A sum of squares for a Heisenberg magnet on an infinite diamond chain

Site i has spin sᵢ and spin vector Sᵢ (ħ = 1). H is the sum of h over all shifts of the site numbers by multiples of 3. Enclose the ground-state energy per cell, e₀, for
  h = S₁·S₂ + S₁·S₃ + S₂·S₃ + S₂·S₄ + S₃·S₄, with all spins 1/2

The aim is to write the energy as a constant plus squares A†A, whose means cannot be negative. Write [i j] for 4Sᵢ·Sⱼ. For spins ½, [i j]² = 3 − 2[i j] and [i j][j k] + [j k][i j] = 2[i k]. H is unchanged by shifts. Average the ground state over them, and write ≃ between operators that then have equal means. Let K = 4h = [1 2] + [1 3] + [2 3] + [2 4] + [3 4], and take
  A₁ = [2 5] − [2 6] + [3 5] − [3 6]
    A₁² = 12 − 2[2 5] − 4[5 6] + 4[2 3] − 2[2 5][3 6] − 2[2 6] − 2[2 6][3 5] − 2[3 5] − 2[3 6] ≃ 12 − 2[2 5] − 2[2 5][3 6] − 2[2 6] − 2[2 6][3 5] − 2[3 5] − 2[3 6]
  A₂ = 7 − [2 3] + 3[4 5] + 3[4 6] + [5 6]
    A₂² = 109 − 16[2 3] + 30[4 5] + 30[4 6] + 30[5 6] − 6[2 3][4 5] − 6[2 3][4 6] − 2[2 3][5 6] ≃ 109 + 14[2 3] + 30[1 2] + 30[1 3] − 6[2 3][4 5] − 6[2 3][4 6] − 2[2 3][5 6]
  A₃ = 3 + [2 3] − [2 5] − [2 6] − [3 5] − [3 6]
    A₃² = 24 + 8[2 3] − 10[2 5] − 10[2 6] − 10[3 5] − 10[3 6] + 4[5 6] + 2[2 5][3 6] + 2[2 6][3 5] ≃ 24 + 12[2 3] − 10[2 5] − 10[2 6] − 10[3 5] − 10[3 6] + 2[2 5][3 6] + 2[2 6][3 5]
  A₄ = 18 + [2 3] + 4[2 4] + 4[3 4] + 3[4 5] + 3[4 6]
    A₄² = 477 + 66[2 3] + 120[2 4] + 120[3 4] + 90[4 5] + 90[4 6] + 6[2 3][4 5] + 6[2 3][4 6] + 24[2 5] + 24[2 6] + 24[3 5] + 24[3 6] + 18[5 6] ≃ 477 + 84[2 3] + 120[2 4] + 120[3 4] + 90[1 2] + 90[1 3] + 6[2 3][4 5] + 6[2 3][4 6] + 24[2 5] + 24[2 6] + 24[3 5] + 24[3 6]
Let W = 2A₁² + A₂² + 2A₃² + A₄², and compare it with the energy term by term:
operator | coefficient in W | in 120K
[1 2] | 30 + 90 = 120 | 120
[1 3] | 30 + 90 = 120 | 120
[2 3] | 14 + 2·12 + 84 = 122 | 120
[2 4] | 120 | 120
[3 4] | 120 | 120
[2 5] | 2·(−2) + 2·(−10) + 24 = 0 | 0
[2 5][3 6] | 2·(−2) + 2·2 = 0 | 0
[2 6] | 2·(−2) + 2·(−10) + 24 = 0 | 0
[2 6][3 5] | 2·(−2) + 2·2 = 0 | 0
[3 5] | 2·(−2) + 2·(−10) + 24 = 0 | 0
[3 6] | 2·(−2) + 2·(−10) + 24 = 0 | 0
[2 3][4 5] | −6 + 6 = 0 | 0
[2 3][4 6] | −6 + 6 = 0 | 0
[2 3][5 6] | −2 | 0
1 | 2·12 + 109 + 2·24 + 477 = 658 | 0
So 120K ≃ W − 658 − 2[2 3] + 2[2 3][5 6]. As ⟨W⟩ ≥ 0 and each bracket is −3 or 1, 4e₀ ≥ (−658 − 2 − 6)/120 = −5.55.

For an upper bound, take the state, repeated every six sites, with
  S₅ + S₆ (spin 1) and S₄ + S₇ (spin 1) coupled to spin 0, with scalar product −2
  the singlet S₂·S₃ = −3/4
In a group of sites at its largest spin p, Sᵢ acts as sᵢ/p times the group's spin, and an inner bond gives sᵢsⱼ. A bond between separate factors of the state gives ⟨Sᵢᶻ⟩⟨Sⱼᶻ⟩. Two cells give e₀ ≤ [−3/4 − 1/2 − 1/2 + 1/4 − 1/2 − 1/2]/2 = −5/4 = −1.25.

Hence −1.3875 ≤ e₀ ≤ −1.25, a gap of 11% of the trial energy's depth below the spectrum's mean (at 0). A ring of 12 sites gives −1.250 (uncertified).